Bounds on ground-state correlations in the t–J–V model on the hyperhoneycomb lattice at n = 3/4

Spin-½ electrons move on an infinite three-dimensional lattice with sites A, B, C and D in each cell, and the operators c are projected so that no site is doubly occupied. Each cell's bonds, with the far end's cell offset in brackets, are of two types:
  α (zigzag chains): A–B, C–D, B–A(1,0,0), D–C(0,1,0), with t = 1, V = 2, J = 0.2
  β (between chains): B–C, D–A(0,0,1), with t = 0.5, V = 1, J = 0.05
Each site has three bonds.

  H = Σ_bonds [−t T_ij + V n_i n_j + J(S_i·S_j − (1/4) n_i n_j)],

with T_ij = Σ_σ (c†_iσ c_jσ + h.c.), n_i = n_i↑ + n_i↓ and S_i the spin at i. There are n = 3/4 electrons per site, or 3 per cell, and e is the ground-state energy per site. What can be proved about ⟨S(A000)·S(B000)⟩ and ⟨T(A000,B000)⟩ and about other local means, in any ground state averaged over the translations and point symmetries of H? Sites are named by position, so B100 is site B of cell (1,0,0).

Bounds and proved ranges are rounded outwards (lower ends down, upper ends up), and a tiny safety margin can shift even round values. Percentages and ratios come from the printed numbers.

Averaging also over spin rotations changes none of the means bounded here. The state's expectation values (moments) have the given density, and obey four more kinds of constraint. Minimizing and maximizing a mean over all symmetric moments that do so is a semidefinite program, whose dual certifies the range.

Positivity: ⟨O†O⟩ ≥ 0 for every O on one bond, and for all linear combinations of the following. Operators are taken from windows: those of radius 0 to 2, counted in bonds, around the sites A000 B000 A100 B100 A200 B200 A300 B300 hold 8, 18 and 38 sites. The largest supplies c_i. That of radius 1 supplies S_i; n_i; c†_i c_j; c_i c_j; ñ_i c_j; S_i c_j. Here a pair i, j is a bond; ñ_i = n_i − 2/3. Adjoints and all spin components are included. These involve 819 moments and give e ≥ 0.649.

Energy: a ground state lies below every trial state. Uncorrelated sites, filled at random, have energy 3519/2560. A Fermi sea with one fixed spin direction on each site (a net spin of 0.38 per site) gives e ≤ 0.830. Separate rods holding 7/9 of the bonds, in matrix-product states of bond dimension 120, give e ≤ 0.799. So the moments' energy is held below 0.799.

Stationarity: ⟨[H, O]⟩ = 0 for every number-conserving O. A search among O of low degree gave one independent equation with no new moments.

Stability: the state is a ground state of H − μN for some chemical potential μ, so ⟨O†[H − μN, O]⟩ ≥ 0. This is imposed for linear combinations of one-site operators from the window of radius 1. Since μ is unknown, they have to conserve N. For Hermitian O it is the sum rule ⟨[O, [H, O]]⟩ ≥ 0:
  O = n(A001) gives 2⟨T(A001,B001)⟩ + 0.5⟨T(D000,A001)⟩ ≥ 0;
  O = Sᶻ(A001) gives 0.5⟨T(A001,B001)⟩ − (4/15)⟨S(A001)·S(B001)⟩ + 0.125⟨T(D000,A001)⟩ − (1/30)⟨S(D000)·S(A001)⟩ ≥ 0.

The table has the proved ranges as constraints are added, and then as some are weakened again.
constraints | ⟨S(A000)·S(B000)⟩ | ⟨T(A000,B000)⟩ | seconds
single bonds and energy | −0.432 to 0.137 | 0.213 to 0.501 | <0.1
positivity and energy | −0.316 to 0.131 | 0.237 to 0.471 | 4
+ stationarity | −0.316 to 0.131 | 0.237 to 0.471 | 5
+ stability | −0.316 to 0.131 | 0.237 to 0.471 | 5
all four, with the mean-field ceiling 0.830 | −0.319 to 0.135 | 0.205 to 0.471 | 4
no energy ceiling | −0.376 to 0.176 | −0.001 to 0.471 | 4
no energy ceiling and no stability | −0.376 to 0.188 | −0.471 to 0.471 | 4
For ⟨S(A000)·S(B000)⟩, stationarity leaves the range as it is. With no ceiling it is 1.2 times as wide. For ⟨T(A000,B000)⟩, stationarity leaves the range as it is. With no ceiling it is 2.0 times as wide, and there stability cuts 50% of the range.

With all constraints, the proved ranges are these, beside uncertified values.
mean | bonds apart | proved range | best trial state | mean field
⟨T(A000,B000)⟩ | 1 | 0.237 to 0.471 | 0.398 | 0.429
⟨T(B000,C000)⟩ | 1 | −0.074 to 0.501 | 0.124 | 0.201
⟨T(A000,C000)⟩ | 2 | −0.381 to 0.346 | −0.002 | −0.101
⟨T(A000,A100)⟩ | 2 | −0.476 to 0.432 | 0.039 | −0.277
⟨S(A000)·S(B000)⟩ | 1 | −0.316 to 0.131 | −0.148 | 0.129
⟨S(B000)·S(C000)⟩ | 1 | −0.456 to 0.161 | −0.026 | 0.138
⟨S(A000)·S(A100)⟩ | 2 | −0.487 to 0.250 | −0.053 | 0.136
⟨S(A000)·S(C000)⟩ | 2 | −0.505 to 0.250 | −0.004 | 0.140
⟨n(A000) n(B000)⟩ | 1 | 0.499 to 0.559 | 0.507 | 0.516
⟨n(B000) n(C000)⟩ | 1 | 0.499 to 0.653 | 0.543 | 0.552
⟨n(A000) n(C000)⟩ | 2 | 0.446 to 0.683 | 0.561 | 0.560
⟨n(A000) n(A100)⟩ | 2 | 0.451 to 0.675 | 0.541 | 0.543

The sign of the spin correlation is left open for ⟨S(A000)·S(B000)⟩, ⟨S(B000)·S(C000)⟩, ⟨S(A000)·S(A100)⟩ and ⟨S(A000)·S(C000)⟩. The ranges exclude none of the mean-field values. The energy itself is known to 26% of the 0.576 gained over the uncorrelated sites: 0.649 ≤ e ≤ 0.799.